Frustrating spins 1/2 and 1 on a 10-site fragment of the face-centred cubic lattice

Sites 1, 2, 3, 5, 6, 7, 8, 10 have spin s = 1/2; sites 4, 9 have spin s = 1. H = Σ J Sᵢ·Sⱼ over 16 bonds:
J = 3 on 2–4, 4–6, 4–7, 4–8, 5–9, 6–9, 8–9
J = 1 on 1–5, 3–5, 8–10
J = x on 1–3, 2–7, 2–8, 6–8, 7–8, 9–10
As x rises from 0, bound the first point x* at which the ground state's total spin changes.

Bounds are rounded outwards (lower ones down, upper ones up), and the intercepts and slopes of the states' lines are rounded up. Percentages come from the printed bounds.

Write H = A + xB. For x ≤ 0, Lieb–Mattis applies to the sublattices {1,3,4,9,10} and {2,5,6,7,8}, of spins 3×1/2 + 2×1 = 7/2 and 5×1/2 = 5/2, so S = 1. Let E be the lowest energy with S = 1, and F that of the other 6 sectors. Certified diagonalization (<0.1 s) gives, at x = 0:
S | multiplets | energy ≥ | slope ⟨B⟩ ≤
0 | 62 | −16.274 | 1.042
1 | 145 | −16.521 | 1.541
2 | 145 | −15.825 | 1.239
3 | 91 | −12.521 | 1.393
4 | 37 | −7.076 | 1.446
The 2 sectors left out have energy ≥ 0.660.

Split B into solvable pieces, with S(…) summing spins:
  0.5 S(2,7,8)² ≥ 0.5×(1/2)×(3/2) = 0.375
  S₁·S₃ ≥ −(1/2)×(1/2 + 1) = −0.75
  S₆·S₈ ≥ −(1/2)×(1/2 + 1) = −0.75
  S₉·S₁₀ ≥ −(1/2)×(1 + 1) = −1
Subtract the squares' s(s+1) terms, 1.5×0.75 = 1.125. So B ≥ 0.375 − 0.75 − 0.75 − 1 − 1.125 = −3.25. By Weyl, F ≥ −16.274 − 3.25x while E's state at x = 0 gives E ≤ −16.52 + 1.541x, so x* ≥ 0.246/4.791 ≥ 0.0513.

E and F are concave, so they lie above their chords and below their states' lines ⟨A⟩ + x⟨B⟩. The spin holds while one of E's lines is under F's chords, and has changed once one of F's lines is under E's chords. A coarse scan first finds the spin changed at x = 0.5, so start there.
x = 0.5: E ≥ −15.802 with line −15.794 − 0.014x, and F ≥ −15.919 (S = 0) with line −16.2 + 0.565x.
  −16.52 + 1.541x minus F's chord is −0.246 at 0 and 0.1695 at 0.5, so x* ≥ 0.5×0.246/0.4155 ≥ 0.296.
  −16.2 + 0.565x minus E's chord is 0.321 at 0 and −0.1155 at 0.5, so x* ≤ 0.5×0.321/0.4365 ≤ 0.368.
x = 0.35: E ≥ −16.002 with line −16.494 + 1.411x, and F ≥ −16.005 (S = 0) with line −16.209 + 0.586x.
  −16.494 + 1.411x minus F's chord is −0.22 at 0 and 0.00485 at 0.35, so x* ≥ 0.35×0.22/0.22485 ≥ 0.3424.
  −16.209 + 0.586x minus E's chord is 0.312 at 0 and −0.0019 at 0.35, so x* ≤ 0.35×0.312/0.3139 ≤ 0.3479.
x = 0.345: E ≥ −16.0083 with line −16.4958 + 1.4135x, and F ≥ −16.0076 (S = 0) with line −16.2096 + 0.5858x.
  [0, 0.345] is safe: at worst, at 0.345, −16.0081 < −16.0076.
  −16.4958 + 1.4135x minus F's chord is −0.0005425 at 0.345 and 0.003925 at 0.35, so x* ≥ 0.345 + 0.005×0.0005425/0.0044675 ≥ 0.3456.
  −16.2096 + 0.5858x minus E's chord is 0.000801 at 0.345 and −0.00257 at 0.35, so x* ≤ 0.345 + 0.005×0.000801/0.003371 ≤ 0.3462.

So 0.3456 ≤ x* ≤ 0.3462. The width is 0.17% of the lower end, and Weyl's bound reached 15% of that end. To first order in x, S = 0 would cross at (−16.274 + 16.521)/(1.541 − 1.042) ≈ 0.495. Classical spins start to cant near 0.442. Further diagonalization finds a ground state with S = 0 at x = 0.347 and 0.5; S = 1 at x = 1, 1.5 and 2; S = 0 at x = 3, 5 and 10.